Which solvable potential comes closest to a potential that changes its power in two dimensions?

In the continuum in two dimensions, H = −∇² + V(r) (ħ = 1, mass ½), with V(r) = 4r arctan(r). With n radial nodes, bound the levels (n = 1, m = 0), (n = 0, |m| = 2), (n = 1, |m| = 1) and (n = 2, m = 0) by pointwise comparison with solvable potentials. Errors, in brackets, are relative to the kinetic energy.

Bounds are rounded outwards (lower ones down, upper ones up). Errors and the gap come from the printed numbers.

Let U be V plus the centrifugal term. If U − W ≥ c everywhere, min–max puts each level above c plus W's level, and U − W ≤ c puts it below. Each c is proved in interval arithmetic, for rounded parameters. Only some of the forms tried are listed. On each side the last is the best, leaving aside any that barely improves on a simpler one. Errors are measured from the middle of the node count's interval.

For n = 1, m = 0, U = 4r arctan(r) − 0.25/r², and a validated node count gives 9.3754 < E < 9.3755, with a kinetic energy near 3.90.
- The Pöschl–Teller form, W = α²s(s − 1)/sinh²(αr) − α²b(b + 1) sech²(αr), has the level −α²(b − s − 2n)² if b > s + 2n. With α = 0.42, s = 0.5 and b = 9.83: W = −0.0441/sinh²(0.42r) − 18.77934996 sech²(0.42r) and U − W ≥ 18.7636, tightest at r ≈ 0 and 1.8. Adding −(0.42·7.33)² ≈ −9.4778 gives E ≥ 9.285 (2.3%).
- The oscillator form, W = s(s − 1)/r² + b²r², has the level b(4n + 2s + 1). With s = 0.5 and b = 1.4: W = −0.25/r² + 1.96r² and U − W ≤ 1.489, tightest at r ≈ 1.5. Adding 1.4·6 ≈ 8.400 gives E ≤ 9.89 (13%).
- From above, the search found no gain from moving s away from 0.5 in the oscillator form.
The gap is 16%. This is how far the two best curves lie from U:
r | 0.13 | 0.41 | 1.5 | 2 | 2.5
probability inside r | 2% | 15% | 51% | 86% | 98%
Pöschl–Teller, below | 0.01 | 0.09 | 0.05 | 0.03 | 0.43
oscillator, above | 1.45 | 1.18 | 0.002 | 0.47 | 1.84

For n = 0, |m| = 2, U = 4r arctan(r) + 3.75/r², and a validated node count gives 9.6155 < E < 9.6156, with a kinetic energy near 4.05.
- The Coulomb form, W = s(s − 1)/r² − b/r, has the level −b²/(2n + 2s)². With s = 2.5 and b = 9.59: W = 3.75/r² − 9.59/r and U − W ≥ 12.135, tightest at r ≈ 1.3. Adding −(9.59/5)² ≈ −3.679 gives E ≥ 8.45 (29%).
- Pöschl–Teller, with α = 0.35, s = 2.44 and b = 12.9: W = 0.430416/sinh²(0.35r) − 21.965475 sech²(0.35r) and U − W ≥ 22.9864, tightest at r ≈ 1.9. Adding −(0.35·10.46)² ≈ −13.4029 gives E ≥ 9.583 (0.80%).
- Oscillator, with s = 2.5 and b = 1.4: W = 3.75/r² + 1.96r² and U − W ≤ 1.489, tightest at r ≈ 1.5. Adding 1.4·6 ≈ 8.400 gives E ≤ 9.89 (6.8%).
- The trigonometric Rosen–Morse form, W = s(s − 1)α²/sin²(αr) − bα cot(αr), has the level −b²/(2n + 2s)² + α²(n + s)² inside a wall at π/α. With α = 0.75, s = 3.3 and b = 10.4: W = 4.269375/sin²(0.75r) − 7.8 cot(0.75r) and U − W ≤ 6.083, tightest at r ≈ 0.93 and 1.8. Adding 2.475² − (10.4/6.6)² ≈ 3.643 gives E ≤ 9.73 (2.8%).

For n = 1, |m| = 1, U = 4r arctan(r) + 0.75/r², and a validated node count gives 11.9414 < E < 11.9415, with a kinetic energy near 4.86.
- Pöschl–Teller, with α = 0.35, s = 1.47 and b = 13.2: W = 0.08463525/sinh²(0.35r) − 22.9614 sech²(0.35r) and U − W ≥ 23.4574, tightest at r ≈ 0.54 and 2.2. Adding −(0.35·9.73)² ≈ −11.59743 gives E ≥ 11.859 (1.7%).
- Oscillator, with s = 1.5 and b = 1.3: W = 0.75/r² + 1.69r² and U − W ≤ 2.186, tightest at r ≈ 1.8. Adding 1.3·8 ≈ 10.400 gives E ≤ 12.59 (13%).
- Trigonometric Rosen–Morse, with α = 0.8, s = 2.27 and b = 8.03: W = 1.845056/sin²(0.8r) − 6.424 cot(0.8r) and U − W ≤ 7.081, tightest at r ≈ 0.58 and 2.2. Adding 2.616² − (8.03/6.54)² ≈ 5.336 gives E ≤ 12.42 (9.8%).

For n = 2, m = 0, U = 4r arctan(r) − 0.25/r², and a validated node count gives 14.234 < E < 14.235, with a kinetic energy near 5.66.
- Pöschl–Teller, with α = 0.34, s = 0.5 and b = 14.2: W = −0.0289/sinh²(0.34r) − 24.951104 sech²(0.34r) and U − W ≥ 24.929, tightest at r ≈ 0 and 2.5. Adding −(0.34·9.7)² ≈ −10.877 gives E ≥ 14.05 (3.3%).
- Trigonometric Rosen–Morse, with α = 0.77, s = 1.7 and b = 7.3: W = 0.705551/sin²(0.77r) − 5.621 cot(0.77r) and U − W ≤ 9.05, tightest at r ≈ 0.41 and 2.7. Adding 2.849² − (7.3/7.4)² ≈ 7.144 gives E ≤ 16.20 (35%).
- Oscillator, with s = 0.5 and b = 1.22: W = −0.25/r² + 1.4884r² and U − W ≤ 2.905, tightest at r ≈ 2.0. Adding 1.22·10 ≈ 12.200 gives E ≤ 15.11 (15%).

By these comparisons, the step from (n = 1, m = 0) up to (n = 0, |m| = 2) is between −0.31 and 0.45, which leaves their order open.